Diamagnetism and the Landau bound combined

(a) A particle in the plane has H = Π² + V, where Π = p − A and ħ = 2m = 1. The field curl A is B = 3r + 4, and V = r² − 1/(2r). Enclose its lowest energy E₀ over all angular momenta.
(b) As in (a), with V = r² − 1/r.

Bounds are rounded outwards (lower ones down, upper ones up). Gaps and percentages come from the rounded numbers as printed.

(a) As [Π₁, Π₂] = iB, Π² − B is a square. By the diamagnetic inequality also Π² ≥ div W − W² for any radial field W, with div W = W′ + W/r. Mixing them in shares θ and 1 − θ gives H ≥ U = V + θB + (1 − θ)(div W − W²).

θ = 0 with W = r/2 + 1/2 has
  U = r² − 1/(2r) + (−r²/4 − r/2 + 3/4 + 1/(2r)) = 3r²/4 − r/2 + 3/4
  U − 2/3 = 3r²/4 − r/2 + 1/12 = (3/4)(r − 1/3)² ≥ 0
so E₀ ≥ 2/3 > 0.66.

θ = 2/3 with W = 5r/3 + 5/3 has
  U = r² − 1/(2r) + (2/3)(3r + 4) + (1/3)(−25r²/9 − 50r/9 + 5/9 + 5/(3r)) = 2r²/27 + 4r/27 + 77/27 + 1/(18r)
  r(U − 55/18) = 2r³/27 + 4r²/27 − 11r/54 + 1/18 = (r − 1/2)²(2r/27 + 2/9) ≥ 0
so E₀ ≥ 55/18 > 3.05.

Upper bound. Take A azimuthal, of size r² + 2r. Radial states see the potential r⁴ + 4r³ + 5r² − 1/(2r). The state ψ = e^(−a²r²/2) has ⟨rⁿ⁺²⟩/⟨rⁿ⟩ = (n + 2)/(2a²) and ⟨r⟩ = √π/(2a), and kinetic energy a². So ⟨H⟩ = a² + 2/a⁴ + 3√π/a³ + 5/a² − √π·a/2, which has a minimum near a = 1.91, and a = 2 gives E₀ ≤ 4 + 1/8 + 3√π/8 + 5/4 − √π = 43/8 − 5√π/8 < 4.27.

So 3.05 ≤ E₀ ≤ 4.27, a gap of 21% of ⟨Π²⟩ (5.70). Numerically (uncertified) E₀ ≈ 4.215. On the same scale the lower bounds 0.66 and 3.05 miss it by 62% and 20%, and the upper by 0.96%.

(b) θ = 0 with W = r/2 + 1 has
  U = r² − 1/r + (−r²/4 − r + 1/r) = 3r²/4 − r
  U + 1/3 = 3r²/4 − r + 1/3 = (3/4)(r − 2/3)² ≥ 0
so E₀ ≥ −1/3 > −0.34.

θ = 1/2 with W = r + 2 has
  U = r² − 1/r + (1/2)(3r + 4) + (1/2)(−r² − 4r − 2 + 2/r) = r²/2 − r/2 + 1
  U − 7/8 = r²/2 − r/2 + 1/8 = (1/2)(r − 1/2)² ≥ 0
so E₀ ≥ 7/8 > 0.87.

Upper bound. Take A azimuthal, of size r² + 2r. Radial states see the potential r⁴ + 4r³ + 5r² − 1/r. The state ψ = e^(−a²r²/2) has ⟨rⁿ⁺²⟩/⟨rⁿ⟩ = (n + 2)/(2a²) and ⟨r⟩ = √π/(2a), and kinetic energy a². So ⟨H⟩ = a² + 2/a⁴ + 3√π/a³ + 5/a² − √π·a, which has a minimum near a = 2.04, and a = 2 gives E₀ ≤ 4 + 1/8 + 3√π/8 + 5/4 − 2√π = 43/8 − 13√π/8 < 2.50.

So 0.87 ≤ E₀ ≤ 2.50, a gap of 27% of ⟨Π²⟩ (6.07). Numerically (uncertified) E₀ ≈ 2.352. On the same scale the lower bounds −0.34 and 0.87 miss it by 44% and 24%, and the upper by 2.4%.